Handy–Bessis bounds for the potential −1/r − r + r² (three dimensions, ℓ = 1)

A particle in three dimensions has H = ½p² + V(r), with V = −1/r − r + r² and ħ = m = 1. Its angular momentum is ℓ = 1. Bound the lowest level of this sector, E₀.

Bounds, including derived ones, are rounded outwards (lower ones down, upper ones up). Widths come from the printed numbers.

The reduced radial function u obeys −0.5u″ + Uu = Eu, with U = r⁻² − r⁻¹ − r + r², and vanishes at the origin like r². The lowest state has no node, so μₜ = ∫rᵗ Gu dr, with G = r², are the moments of a positive measure. For a test function Gh, (H − E)Gh = GR with
  R = −0.5h″ − 2r⁻¹h′ + (r² − r − r⁻¹ − E)h.
At E = E₀, ∫GRu dr = 0. Taking h = rᵗ gives
  μₜ₊₂ − μₜ₊₁ − Eμₜ − μₜ₋₁ − 0.5t(t + 3)μₜ₋₂ = 0
With μ₀ = 1, in terms of E, μ₁ and μ₋₁,
  μ₂ = E + μ₁ + μ₋₁
  μ₃ = 1 + E + μ₁ + Eμ₁ + 3μ₋₁
  μ₄ = 6 + E + E² + 2μ₁ + 2Eμ₁ + 3μ₋₁ + Eμ₋₁
  μ₅ = 6 + 3E + 2E² + 12μ₁ + 3Eμ₁ + E²μ₁ + 4μ₋₁ + 4Eμ₋₁

Their Hankel matrix must be positive, also when weighted by r⁻¹. For instance,
  μ₂ − μ₁² = E + μ₁ + μ₋₁ − μ₁² ≥ 0
  μ₁μ₃ − μ₂² = −E² + μ₁ − Eμ₁ − 2Eμ₋₁ + Eμ₁² + μ₁μ₋₁ − μ₋₁² ≥ 0
Where that fails, some h has R > 0, which the integral above forbids at E₀. At E = 0.7,
  h = r² − 5r + 6.8
  h′ = 2r − 5
  h″ = 2
  R = r⁴ − 6r³ + 11.1r² − 4.3r − 4.76 + 3.2r⁻¹
R is positive for r > 0, with minimum 0.20 at r ≈ 0.892. As h > 0 too, the local energy E + R/h exceeds E, and E₀ > 0.7 (Barta).
At E = 2.4,
  h = r⁴ − 7r³ + 10r² + 22r − 46.6
  h′ = 4r³ − 21r² + 20r + 22
  h″ = 12r² − 42r + 20
  R = r⁶ − 8r⁵ + 14.6r⁴ + 27.8r³ − 99.6r² + 46.8r + 39.84 + 2.6r⁻¹
R is positive for r > 0, with minimum 0.34 at r ≈ 1.98. Here h changes sign at r ≈ 2.35. Kept only where h < 0, so that hR < 0, the test function is a trial state of energy below E, so E₀ < 2.4.
The table has the best bounds found as more moments are used, each with an exactly checked h. Diagonalization guides the search for E. The interval's width is relative to the first excitation energy in this sector, E₁ − E₀ ≈ 2.53.

moments up to | matrix size | E₀ | width | seconds
r² | 2 | none | — | 0.009
r⁴ | 3 | ≥ 0.87 | — | 0.03
r⁶ | 4 | [1.15, 2.1] | 0.38 | 0.03
r⁸ | 5 | [1.28, 1.401] | 0.048 | 0.02
r¹⁰ | 6 | [1.360, 1.396] | 0.014 | 0.05
r¹² | 7 | [1.3631, 1.3700] | 0.0027 | 0.05
r¹⁴ | 8 | [1.3665, 1.36744] | 3.7×10⁻⁴ | 0.07
r¹⁶ | 9 | [1.367058, 1.36726] | 8.0×10⁻⁵ | 0.06
r²⁰ | 11 | [1.3670849, 1.3670905] | 2.2×10⁻⁶ | 0.07
r²⁴ | 13 | [1.36708753, 1.36708771] | 7.1×10⁻⁸ | 0.1

With moments up to r⁸: without the matrix weighted by r⁻¹, only E₀ ≥ 1.23 is found. Any positive factor may multiply both the measure and the test function, which changes the recursion. With moments up to r⁸, and factors scaled to the diagonalized state's size:

factor | E₀ | width
exp(−0.8r) | [1.354, 1.45] | 0.038
exp(−2r) | [1.333, 1.375] | 0.017
exp(−5r) | [1.335, 1.49] | 0.061
exp(−0.3r²) | [1.3661, 1.377] | 0.0043
exp(−0.7r²) | [1.20, 1.373] | 0.068
exp(−2r²) | ≤ 1.72 | —

With the factor exp(−0.3r²),
  R = −0.5h″ + (0.6r − 2r⁻¹)h′ + (0.82r² − r + 1.5 − r⁻¹ − E)h
  0.82μₜ₊₂ − μₜ₊₁ + [0.3(2t + 5) − E]μₜ − μₜ₋₁ − 0.5t(t + 3)μₜ₋₂ = 0
At E = 1.3,
  h = r⁴ + 40r³ + 100r² − 1600r + 3020
  h′ = 4r³ + 120r² + 200r − 1600
  h″ = 12r² + 240r + 200
  R = 0.82r⁶ + 31.8r⁵ + 44.6r⁴ − 1333r³ + 4162.4r² − 4760r + 1704 + 180r⁻¹
R is positive for r > 0, with minimum 6.5 at r ≈ 1.20. Also h > 0, so E₀ > 1.3.
At E = 1.384,
  h = r⁴ − 8r³ + 16r² + 18r − 64.9
  h′ = 4r³ − 24r² + 32r + 18
  h″ = 12r² − 48r + 32
  R = 0.82r⁶ − 7.56r⁵ + 23.636r⁴ − 17.568r³ − 56.162r² + 133.788r − 105.5284 + 28.9r⁻¹
R is positive for r > 0, with minimum 0.040 at r ≈ 1.97. Here h changes sign at r ≈ 3.33, so E₀ < 1.384.

moments up to | E₀ with this factor | width | seconds
r² | none | — | 0.008
r⁴ | [1.29, 1.87] | 0.23 | 0.03
r⁶ | [1.322, 1.380] | 0.023 | 0.03
r⁸ | [1.3661, 1.377] | 0.0043 | 0.04
r¹⁰ | [1.3665, 1.36720] | 2.8×10⁻⁴ | 0.05
r¹² | [1.367054, 1.36715] | 3.8×10⁻⁵ | 0.06
r¹⁴ | [1.3670855, 1.3670893] | 1.5×10⁻⁶ | 0.05
r¹⁶ | [1.36708743, 1.36708788] | 1.8×10⁻⁷ | 0.05

Together, these bounds put E₀ in [1.36708753, 1.36708771].

Perturbation theory about the Coulomb potential −4/r, whose lowest state is r² exp(−2r), multiplies that state by 1 + h₁ + h₂ + …, with
  h₁ = (36r − 3r² − 4r³)/24
  h₂ = (5805r² − 1140r³ − 1125r⁴ + 192r⁵ + 80r⁶)/5760
Its partial sums, of the terms as rounded, compare with the best bounds on E₀ as follows.

order | energy term | sum | (sum − nearer bound)/(E₁ − E₀)
0 and 1 | 1.625 | 1.625 | 0.10
2 | −69/128 ≈ −0.539 | 1.086 | −0.11
3 | 2955/2048 ≈ 1.443 | 2.529 | 0.46
4 | ≈ −10.639 | −8.110 | −3.7
5 | ≈ 113.967 | 105.857 | 41

Let E* be the lowest level for ℓ = 2. With test functions r³ exp(−0.3r²) h,
  R = −0.5h″ + (0.6r − 3r⁻¹)h′ + (0.82r² − r + 2.1 − r⁻¹ − E)h
  0.82μₜ₊₂ − μₜ₊₁ + [0.3(2t + 7) − E]μₜ − μₜ₋₁ − 0.5t(t + 5)μₜ₋₂ = 0
  μ₂ = (−105 + 50E + 50μ₁ + 50μ₋₁)/41
  μ₃ = (−3200 + 2500E − 3035μ₁ + 2050Eμ₁ + 8650μ₋₁)/1681
  μ₄ = (1138675 − 428500E + 102500E² − 405950μ₁ + 205000Eμ₁ + 94250μ₋₁ + 102500Eμ₋₁)/68921
At E = 2.6,
  h = r² − 6.3r + 10.36
  h′ = 2r − 6.3
  h″ = 2
  R = 0.82r⁴ − 6.166r³ + 15.4952r² − 11.99r − 5.88 + 8.54r⁻¹
R is positive for r > 0, with minimum 0.030 at r ≈ 1.45. Also h > 0, so E* > 2.6.
At E = 2.713,
  h = r⁴ − 8.4r³ + 20r² + 3.8r − 47.15
  h′ = 4r³ − 25.2r² + 40r + 3.8
  h″ = 12r² − 50.4r + 40
  R = 0.82r⁶ − 7.888r⁵ + 26.587r⁴ − 27.8548r³ − 40.323r² + 127.9006r − 114.89705 + 35.75r⁻¹
R is positive for r > 0, with minimum 0.027 at r ≈ 1.75. Here h changes sign at r ≈ 3.32, so E* < 2.713.
Moments up to r¹⁶ put E* in [2.6972256, 2.69722639], and E* − E₀ in [1.33013789, 1.33013886].